Three biased qubits on a chain with antisymmetric exchange, and one mode with transverse coupling

With Pauli matrices X, Y, Z and an untruncated oscillator a, in units of a's quantum,
H = 0.1(X₁ + X₂ + X₃) + 0.25(Z₁ + Z₂) + 0.5Z₃ − 0.5(X₁Z₂ − Z₁X₂ + X₂Z₃ − Z₂X₃) + a†a + 0.4(X₁ + X₂ + X₃)(a + a†).
Bound the ground energy E from below, by sums of squares and by constraints on the ground state's moments.

Bounds are rounded outwards (lower ones down, upper ones up). Gaps and percentages come from the printed numbers, unless stated otherwise.

H is real. A Ritz state with up to 12 quanta gives E ≤ −2.34670130, which is S ≈ 0.512 below the uncoupled level at −1.835. Dropping the square A†A with A = 0.4(X₁ + X₂ + X₃) + a leaves −0.48 + 0.1(X₁ + X₂ + X₃) + 0.25(Z₁ + Z₂) + 0.5Z₃ − 0.32(X₁X₂ + X₁X₃ + X₂X₃) − 0.5(X₁Z₂ − Z₁X₂ + X₂Z₃ − Z₂X₃), so E ≥ −2.5143, a gap of 0.33 S.

Any other squares A†A may be dropped too, if what remains acts on the qubits alone. Letting A combine a, a† and qubit operators of the same symmetry gives −2.3540, closing 96% of that gap. Further terms in A, the best pair first, with the runners-up in brackets:
X₃a and X₃a†: −2.34696, 99.8% closed (in their place, the pair with X₁X₃a would reach about −2.34699 and that with X₁X₂X₃a −2.34767).

Pruned and rounded, such a certificate is H = R + Σ Qᵢⱼvᵢ†vⱼ, with Q positive semidefinite and given by its lower triangle:
v = (X₁, X₂, X₃, iY₃, Z₃, iX₁Y₂, iY₁X₂, iX₂Y₃, iY₂X₃, a, a†),
Q = [0.165; 0.169, 0.202; 0.174, 0.223, 0.261; −0.078, −0.126, −0.163, 0.125; −0.016, −0.074, −0.118, 0.117, 0.142; 0.071, 0.116, 0.149, −0.113, −0.107, 0.105; −0.021, −0.034, −0.043, 0.033, 0.031, −0.03, 0.011; 0.062, 0.101, 0.13, −0.098, −0.093, 0.09, −0.026, 0.081; −0.041, −0.066, −0.085, 0.064, 0.061, −0.059, 0.017, −0.051, 0.035; 0.368, 0.333, 0.306, −0.08, 0.086, 0.074, −0.021, 0.064, −0.042, 0.943; 0.032, 0.067, 0.094, −0.08, −0.086, 0.074, −0.021, 0.064, −0.042, 0, 0.057].
Expanding reproduces H's terms with oscillators, here up to adjoints:
X₁a: 0.368 + 0.032 = 0.4
X₂a: 0.333 + 0.067 = 0.4
X₃a: 0.306 + 0.094 = 0.4
a†a: 0.943 + 0.057 = 1
iY₃a: 0.08 − 0.08 = 0
Z₃a: 0.086 − 0.086 = 0
iX₁Y₂a: −0.074 + 0.074 = 0
iY₁X₂a: 0.021 − 0.021 = 0
iX₂Y₃a: −0.064 + 0.064 = 0
iY₂X₃a: 0.042 − 0.042 = 0
What remains is R = −1.184 + 0.1X₁ + 0.25(Z₁ + Z₂) + 0.296X₂ − 0.134X₃ + 0.174Z₃ − 0.338X₁X₂ − 0.268X₁Z₂ + 0.458Z₁X₂ + 0.06Z₁Z₂ − 0.23X₁X₃ + 0.032X₁Z₃ + 0.052Y₁Y₃ − 0.26X₂X₃ − 0.092X₂Z₃ + 0.122Y₂Y₃ + 0.368Z₂X₃ + 0.102Z₂Z₃ + 0.226X₁Y₂Y₃ − 0.066Y₁X₂Y₃, whose lowest eigenvalue gives E ≥ −2.409. This short version closes 63% of the first gap.

Allowing every A that is linear in the oscillator is the same as minimizing ⟨H⟩ over moments of degree 2 with all ⟨A†A⟩ ≥ 0, and gives −2.3467034. An eigenstate also has ⟨[H, O]⟩ = 0, which that optimum violates. For example, with shares from unrounded bounds:
[H, X₂X₃a²] = −0.8(X₂a + X₃a) − 0.8X₁X₂X₃a + i(Y₂a² − Y₃a²) − 2X₂X₃a² + iX₂Y₃a² + 0.5iY₂X₃a² − iX₁Y₂X₃a² has the mean 2.3e-4. Imposed alone, it closes under 1% of what is left.
A ground state has ⟨O†[H, O]⟩ ≥ 0 as well, since O cannot lower its energy. One case limits the fourth moment:
O = a²: ⟨0.8(X₁a†²a + X₂a†²a + X₃a†²a) + 2a†²a²⟩ ≤ 0.

In the table O runs over the products whose commutator fits the degree, and ⟨Oᵢ†[H, Oⱼ]⟩ is a positive matrix. A row keeps the bound from a subset of its constraints if that came out higher.
constraints | moments | lower bound | gap/S | time
degree 2: squares | 199 | −2.3467034 | 4.1e-6 | 80 ms
and [H, O] | 199 | −2.34670133 | 5.9e-8 | 0.1 s
and O†[H, O] | 199 | −2.34670132 | 3.9e-8 | 0.9 s
degree 4: squares alone | 491 | −2.3467034 | 4.1e-6 | 0.5 s
and O†[H, O] for O = a² | 491 | −2.34670224 | 1.8e-6 | 0.7 s
and [H, O] | 491 | −2.34670132 | 3.9e-8 | 0.9 s
and O†[H, O] | 491 | −2.34670132* | 3.9e-8 | 20 s
*Proved, but the solver was too inaccurate to tell whether these constraints give more.
Squares of degree 4 alone gain nothing, as their quartic terms cannot cancel. The solver's residuals are bounded with the ground state's ‖aᵏψ‖ ≤ 1.2ᵏ, which follows from taking those powers for O. Maximizing ⟨H⟩ under the last row's constraints gives E ≤ −2.346690 with no trial state.

With ⟨H⟩ held below the Ritz bound, the sixth row encloses these moments of the equal mixture of ground states:
moment | first row's optimum (uncertified) | proved
⟨X₁⟩ | −0.924 | [−0.9241, −0.9240]
⟨Z₁⟩ | 0.273 | [0.2733, 0.2734]
⟨X₂⟩ | −0.864 | [−0.8644, −0.8643]
⟨Z₂⟩ | −0.346 | [−0.3460, −0.3459]
⟨X₃⟩ | −0.411 | [−0.4115, −0.4114]
⟨Z₃⟩ | −0.833 | [−0.8329, −0.8328]
⟨X₁Z₂⟩ | 0.401 | [0.4013, 0.4014]
⟨Z₁X₂⟩ | −0.347 | [−0.3472, −0.3471]
⟨X₂Z₃⟩ | 0.730 | [0.7295, 0.7296]